10 repelling beads joined by 11 springs

Classical beads a to j move in three dimensions. Each of the springs ab, bc, bd, bj, cd, de, ef, eg, fg, fh, fi has the energy r²/2, and each of the 45 pairs of beads adds 1/r, r being their distance. Springs can cross. Enclose the lowest energy E₀.

Bounds are rounded outwards (lower ones down, upper ones up), the best c down, and energies in other dimensions up. Unless stated otherwise, gaps come from the printed bounds.

For any w > 0, 1/r ≥ m(w) − wr²/2 with m = (3/2)w^(1/3), and equality at w = 1/r³. Giving each pair a weight w leaves Σ m(w) plus a quadratic form in the positions, with the matrix Ω = L − L(w), where L is the springs' graph Laplacian and L(w) that of the weights. So Ω ⪰ 0 proves E₀ ≥ Σ m(w).

Equal weights. The degrees are 1, 4, 2, 3, 3, 4, 2, 1, 1, 1, and det(λ − L) = λ(λ − 1)³(λ − 3)(λ − 5)(λ⁴ − 11λ³ + 37λ² − 37λ + 6). Its lowest nonzero root, 0.1997, must cover the eigenvalue 10w of L(w), so w = 0.01997 and E₀ ≥ 18.31.

Paths. There are 11, 14, 8, 8, 4 pairs at graph distances D = 1, 2, 3, 4, 5. Try w = c/D³. By Cauchy–Schwarz a pair's r² is at most D times the sum of r² along a shortest path, so it loads each spring there by c/D², shared equally among such paths. The loads, divided by c, are
de: 1 + 4/4 + 8/9 + 8/16 + 4/25 = 3.5489
bd ef: 1 + 3/4 + 4/9 + 6/16 + 4/25 = 2.7294
ab bj fh fi: 1 + 3/4 + 1/9 + 2/16 + 2/25 = 2.0661
cd eg: 1 + 1/4 + 2/9 + 2/16 = 1.5972
bc fg: 1 + 2/4 = 1.5
Loads up to 1 keep Ω ⪰ 0, so c ≈ 0.2818. The unrounded c gives m ≈ 0.9834, 0.4917, 0.3278, 0.2458, 0.1967 and E₀ ≥ 23.07. Testing Ω directly allows c = 0.3928, for 25.77.

Free weights. E is convex in the Gram matrix of the beads, so its minimum in 9 dimensions is easy to find, and its unrounded distances give the best w, here rounded down.
pairs | D | r | w | m | r in 3D
ab bj fh fi | 1 | 1.292 | 0.463 | 1.1604 | 1.29
bc fg | 1 | 1.087 | 0.778 | 1.3796 | 1.09
bd ef | 1 | 1.508 | 0.291 | 0.9940 | 1.51
cd eg | 1 | 1.080 | 0.794 | 1.3890 | 1.08
de | 1 | 1.670 | 0.214 | 0.8972 | 1.67
ac cj gh gi | 2 | 2.126 | 0.104 | 0.7054 | 2.13
ad dj eh ei | 2 | 2.583 | 0.058 | 0.5806 | 2.58
aj hi | 2 | 1.806 | 0.169 | 0.8293 | 1.81
be df | 2 | 3.163 | 0.0316 | 0.4742 | 3.16
ce dg | 2 | 2.630 | 0.0549 | 0.5701 | 2.63
ae dh di ej | 3 | 4.152 | 0.0139 | 0.3607 | 4.15
bf | 3 | 4.665 | 0.00984 | 0.3214 | 4.67
bg cf | 3 | 4.048 | 0.015 | 0.3699 | 4.05
cg | 3 | 3.658 | 0.0204 | 0.4099 | 3.66
af bh bi fj | 4 | 5.633 | 0.00559 | 0.2662 | 5.63
ag ch ci gj | 4 | 4.968 | 0.00815 | 0.3019 | 4.97
ah ai hj ij | 5 | 6.588 | 0.00349 | 0.2275 | 6.46–6.71
Ω has the diagonal 0.171, 1.937, 0.113, 1.471, 1.471, 1.937, 0.113, 0.171, 0.171, 0.171, and exact elimination finds only the positive pivots 0.171, 0.255, 0.008, 0.273, 0.172, 0.269, 0.001, 0.001, 0.0004. So E₀ ≥ 28.051. Weights of 14 digits (0.03 s) give 28.06612, and with the best of 150 descents in 3D,
28.06612 ≤ E₀ ≤ 28.06645.

Relative to the upper bound, the gap is 35% with equal weights, 18% with paths, 8.2% with the best c and 0.0012% with free weights. The relaxed optimum spans 4 dimensions (numerically), with Σx² = 59.1, 1.65, 1.63, 1.63 along its principal axes. The trial has Σx² = 59.1, 3.26, 1.65. Of the gap, from unrounded values, under 0.1% is the quadratic form Ω, and the tangents lose over 99.9%, led by the row of ah (99.9%). The best energies found in 1D (32.5251) and in 2D (28.1184) obey the same bound.